Rydberg blockade on a 23-site patch of the triangular lattice, at detuning Δ = 4

23 atoms sit on a triangular grid of spacing 1 (dots are empty):
   .   .   1   2
 .   3   4   5   6
   7   8   9  10
 .  11  12  13   .
  14  15  16  17
18  19  20  21   .
  22  23   .   .
A radius of 1.9 blockades 88 pairs. No such pair may be doubly excited. In units of half the Rabi frequency, H = −Σ σˣᵢ − Δk on the allowed configurations, where k counts excited atoms and Δ = 4. Bound the lowest energy E₀.

Bounds, including those on Hψ/ψ, ⟨k⟩ and the cliques' levels, are rounded outwards (lower ones down, upper ones up). Widths come from the printed bounds.

Keeping the blockade only inside the cliques {1,2,6}, {3,4,7,8}, {5,9,10,13}, {11,12,14,15}, {16,17,20,21}, {18,19,22,23} enlarges the space, which can only lower the energy. Each clique is then a superatom whose drive grows as √size, with lowest level −(4 + √(16 + 4×4))/2 > −4.829 and −(4 + √(16 + 4×3))/2 > −4.646, so E₀ ≥ −5×4.829 − 4.646 = −28.791.

Off-diagonal elements are ≤ 0, so E₀ ≥ min Hψ/ψ for any ψ > 0 (Barta). The N(k) configurations with k excitations leave at most F(k) atoms free to be excited. Take ψ = 1.25ᵏ. Then Hψ/ψ (last column) is lowest for an excited set that leaves the most free:
k | N | such a set | its free atoms | F | −k/1.25 − 4k − 1.25F ≥
0 | 1 | {} | {1…23} | 23 | −28.75
1 | 23 | {2} | {3,7,8,9,11…23} | 17 | −26.05
2 | 165 | {1,10} | {7,8,11,14,15,16,18…23} | 12 | −24.6
3 | 439 | {1,7,10} | {15,16,18…23} | 8 | −24.4
4 | 412 | {2,7,9,17} | {15,18,19,22,23} | 5 | −25.45
5 | 91 | {1,8,10,14,16} | {23} | 1 | −25.25
6 | 3 | {1,8,10,14,16,23} | {} | 0 | −28.8
So this ψ gives E₀ ≥ −28.80. From above, ψ = 19ᵏ weights the rows by N×361ᵏ, mostly k = 5 (7.7%) and k = 6 (92.2%). The unrounded weights give ⟨k⟩ ≥ 5.920, so E₀ ≤ −(4 + 2/19)⟨k⟩ ≤ −24.30.

Now let ψ be any function of k. Barta gives E₀ ≥ −26.15 if every ratio r(k) = ψ(k+1)/ψ(k) has F(k)r(k) ≤ 26.15 − 4k − k/r(k−1). Rounding each down:
  r(0) = 26.15/23 → 1.136
  r(1) = (26.15 − 4 − 1/1.136)/17 → 1.251
  r(2) = (26.15 − 8 − 2/1.251)/12 → 1.379
  r(3) = (26.15 − 12 − 3/1.379)/8 → 1.496
  r(4) = (26.15 − 16 − 4/1.496)/5 → 1.495
  r(5) = (26.15 − 20 − 5/1.495)/1 → 2.805
and finally 26.15 − 24 − 6/2.805 ≈ 0.011 ≥ 0. This is a tridiagonal eigenproblem with squared off-diagonals (k+1)F(k) = 23, 34, 36, 32, 25, 6. Rayleigh's upper bound replaces F(k) by its mean (k+1)N(k+1)/N(k), giving 23, 2²×165/23 ≈ 28.7, 3²×439/165 ≈ 23.9, 4²×412/439 ≈ 15.0, 5²×91/412 ≈ 5.52, 6²×3/91 ≈ 1.19.

Or each excited atom brings its own factor:
atoms | neighbours | factor | true occupation ≈
2, 22 | 2: {1,4,5,6,10} | 1.4 | 0.93
6, 18 | 6: {1,2,5,9,10} | 1.4 | 0.01
1, 23 | 1: {2…6,9} | 1.4 | 0.01
3, 21 | 3: {1,4,7,8,9,11} | 0.6 | 0.0002
7, 17 | 7: {3,4,8,11,12,14} | 1.4 | 0.93
5, 19 | 5: {1,2,4,6,8,9,10,13} | 0.6 | 0.0002
10, 14 | 10: {2,4,5,6,9,12,13,17} | 1.4 | 0.01
4, 20 | 4: {1,2,3,5,7,8,9,10,12} | 1.4 | 0.01
8, 16 | 8: {3,4,5,7,9,11,12,13,15} | 1.4 | 0.01
11, 13 | 11: {3,7,8,9,12,14,15,16,19} | 1.4 | 0.01
9, 15 | 9: {1,3,4,5,6,8,10,11,12,13,16} | 1.4 | 0.93
12 | 12: {4,7…11,13…17,20} | 0.6 | <0.0001
Of the 1134 configurations, none is worse than the first of these three:
  {3,5,12,19,21} excited, none free: −20 − 5/0.6 ≥ −28.334
  {4,6,11,13,18,20} excited, none free: −24 − 6/1.4 ≥ −28.286
  {2,7,9,15,17,22} excited, none free: −24 − 6/1.4 ≥ −28.286
So E₀ ≥ −28.334, against −28.80 with one factor.

Barta's and Rayleigh's bounds, each optimized separately, with parameters counted after symmetry and widths relative to the 1.422 that driving provably gains below −24:
  ψ(k), from the two tridiagonal eigenvalues (6 parameters): [−26.1444, −24.3353], 127%
  a factor per excited atom (12 parameters): [−28.2763, −25.4216], 201%
  × a function of k (17 parameters): [−25.9340, −25.4217], 36%
  × a factor per free atom (29 parameters, 0.2 s): [−25.5026, −25.4219], 5.7%
  × pair factors at distance 2 in the blockade graph (81 parameters, 1 s): [−25.4401, −25.4219], 1.3%
  eigenvector (all 1134 configurations): [−25.4221, −25.4220]

Eigenvectors also give E₀ ≥ −24.0075 at Δ = 3.75 and −26.8455 at 4.25. By concavity in Δ, the ground state's ⟨k⟩ lies between 4(25.422 − 24.0075) = 5.658 and 4(26.8455 − 25.422) = 5.694. So a measurement finds one of the 3 maximum independent sets with probability ≥ ⟨k⟩ − 5 ≥ 0.658 (numerically 0.72).